Free energy of the Ising model with couplings of both signs in a field on the honeycomb lattice with two types of bond

The infinite honeycomb lattice has sites A and B in each cell (x,y). With a bare letter meaning cell 0, the bonds of type 1 are the translates of A–B and A–B(−1,0); those of type 2 are the translates of A–B(0,−1). Each site has a spin + or −, and δᵢⱼ is 1 for equal spins and 0 otherwise, while uᵢ is 1 for + and 0 for −. The Boltzmann weight has a factor (1/3)^δᵢⱼ for each bond of type 1, 3^δᵢⱼ for each bond of type 2 and 2^uᵢ for each site. Up to a shift of the energy's zero, that is H = −ΣJσᵢσⱼ − hΣσᵢ with βJ₁ = −0.549, βJ₂ = 0.549 and βh = 0.347. Z sums these weights on a box of N sites with free boundaries. Bound p = lim (ln Z)/N, which is −βf per site.

Bounds are rounded outwards (lower ones down, upper ones up). Gaps and percentages come from the printed numbers.

Label sublattices by y mod 2, and give the states +, − independent probabilities (29/30, 1/30) on A₀ and B₁; (1/10, 9/10) on A₁ and B₀. By Gibbs–Bogoliubov, p is at least any state's entropy plus its mean log weight, here 0.235614 + (19/150) ln(1/3) + (79/180) ln 3 + (8/15) ln 2, so p ≥ 0.9483.

Order the sites by y, then x, then letter, and write the weight as a product of one factor W per site, which depends on that site and on a few earlier ones, its shield. Summing over the last site turns its W into a number R(shield), and so on backwards, so each site multiplies Z by between min R and max R. Moving a positive factor from some sites in one W to their translates in another leaves p unchanged, and can make R more even. Each site is numbered 0, and its shield 1, 2, … is the first k of its list, but always includes those before the semicolon, with which it interacts.
A: B(−1,0), B(0,−1); B(1,−1), B(2,−1), B(3,−1), B(−2,0), B(4,−1), B(−3,0), B(5,−1), B(−4,0)
B: A; B(1,−1), B(−1,0), B(2,−1), B(3,−1), B(−2,0), B(4,−1), B(−3,0), B(5,−1), B(−4,0)

With nothing moved, only the sites that interact with site 0 matter.
A: W = (1/3)^(δ₀₁ − δ₀₂) · 2^u₀, so R(++) = R(−−) = 2 + 1 = 3, R(+−) = 2/3 + 3 = 11/3, R(−+) = 6 + 1/3 = 19/3.
B: W = (1/3)^δ₀₁ · 2^u₀, so R(+) = 2/3 + 1 = 5/3, R(−) = 2 + 1/3 = 7/3.
Hence 3 × 5/3 ≤ e^(2p) ≤ 19/3 × 7/3, and 0.804 ≤ p ≤ 1.347.

At k = 1, move factors from 1 of A to 0 of B; 2 of A to 0 of B and 1 of B to 0 of A.
A: W = (1/3)^(δ₀₁ − δ₀₂) · 2^u₀ · (7/6)^(u₁ − u₂) · (5/7)^u₀, so R(++) = R(−−) = 10/7 + 1 = 17/7, R(+−) = 5/9 + 7/2 = 73/18, R(−+) = 180/49 + 2/7 = 194/49.
B: W = (1/3)^δ₀₁ · 2^u₀ · (7/5)^u₁, and R = 14/15 + 7/5 = 7/3 always.
Hence 17/7 × 7/3 ≤ e^(2p) ≤ 73/18 × 7/3, and 0.867 ≤ p ≤ 1.124.

At k = 2, move factors from 1,2 of A to 0,2 of B; 1 of A to 0 of B; 2 of A to 0 of B; 1 of B to 0 of A and 2 of B to 0 of B.
A: W = (1/3)^(δ₀₁ − δ₀₂) · 2^u₀ · (18/11)^δ₁₂ · (13/11)^(u₁ − u₂) · (13/17)^u₀, so R(++) = R(−−) = 468/187 + 18/11 = 774/187, R(+−) = 338/561 + 39/11 = 2327/561, R(−+) = 66/17 + 11/39 = 2761/663.
B: W = (1/3)^δ₀₁ · 2^u₀ · (11/18)^δ₀₂ · (17/13)^u₁ · (9/10)^(u₀ − u₂), so R(++) = 0.533 + 1.453 = 1.986, R(+−) = 0.785 + 0.799 = 1.584, R(−+) = 1.2222 + 0.3704 ≈ 1.593, R(−−) = 1.800 + 0.204 = 2.004.
Hence, rounding outwards, 774/187 × 1.583 ≤ e^(2p) ≤ 2761/663 × 2.004, and 0.939 ≤ p ≤ 1.061.

At k = 3, move factors from 1,2 of A to 0,2 of B; 1,2 of B to 0,3 of A; 1 of A to 0 of B; 2 of A to 0 of B; 1 of B to 0 of A and 2 of B to 0 of B.
A: W = (1/3)^(δ₀₁ − δ₀₂) · 2^u₀ · (20/13)^δ₁₂ · (11/9)^δ₀₃ · (13/11)^(u₁ − u₂) · (3/4)^u₀, so R(+++) = R(−−+) = 110/39 + 20/13 = 170/39, R(++−) = R(−−−) = 30/13 + 220/117 = 490/117, R(+−+) = 13/18 + 39/11 = 845/198, R(+−−) = 13/22 + 13/3 = 325/66, R(−++) = 121/26 + 11/39 = 385/78, R(−+−) = 99/26 + 121/351 = 2915/702.
B: W = (1/3)^δ₀₁ · 2^u₀ · (13/20)^δ₀₂ · (9/11)^δ₁₂ · (4/3)^u₁ · (10/11)^(u₀ − u₂), so R(+++) = R(++−) = 0.473 + 1.200 = 1.673, R(+−+) = R(+−−) = 0.808 + 0.867 = 1.675, R(−++) = R(−+−) = 1.300 + 0.367 = 1.667, R(−−+) = R(−−−) = 1.488 + 0.177 = 1.665.
Hence, rounding outwards, 2915/702 × 1.664 ≤ e^(2p) ≤ 385/78 × 1.675, and 0.966 ≤ p ≤ 1.057.

Next, arbitrary moved factors are optimized for each side separately, the lower one by a local search. The upper bound is then the Markov entropy decomposition, which replaces the entropy per site by that of a site given its shield. Gaps are relative to Δ = p − 0.7651, the gain over uniformly random states, which is 0.246 at the midpoint of the best bounds.
k | shield states | p ≥ | p ≤ | gap/Δ | time
1 | 6 | 0.867 | 1.103 | 96% | 0.09 s
2 | 8 | 0.961 | 1.057 | 39% | 0.09 s
3 | 16 | 0.980 | 1.031 | 21% | 0.1 s
4 | 32 | 1.002 | 1.019 | 6.9% | 0.1 s
6 | 128 | 1.0081 | 1.0135 | 2.2% | 0.2 s
8 | 512 | 1.0099 | 1.0120 | 0.85% | 0.6 s
10 | 2,048 | 1.01053 | 1.01136 | 0.34% | 8 s

Adding B(2,−1) for A and B(2,−1) for B at k = 4 divides the gap by 3.0, while adding B(1,−1) for A and B(−1,0) for B at k = 3 removes 47% of it. The table's lower bounds first beat the product state's at k = 2. The Bethe approximation, 1.0036, lies 2.8% of Δ below the best lower bound. At k = 8, the upper bound is 1.347 with nothing moved, 1.1022 with one-site factors, 1.0165 with pairs, 1.0123 with triples and 1.0120 with four-site factors, as with all factors.

The local distribution that attains the k = 10 upper bound has, uncertified, ⟨δᵢⱼ⟩ = 0.245 on type 1, ⟨δᵢⱼ⟩ = 0.780 on type 2 and ⟨uᵢ⟩ = 0.560, against 0.127, 0.878 and 0.533 in the product state. With the weight 2^(uᵢ) changed to w^(uᵢ), w = 20/11 gives p ≤ 0.95839 and w = 11/5 gives p ≤ 1.06519. As p is convex in ln w, with slope ⟨uᵢ⟩, chords to p ≥ 1.01053 prove 0.547 ≤ ⟨uᵢ⟩ ≤ 0.574, averaged over sites.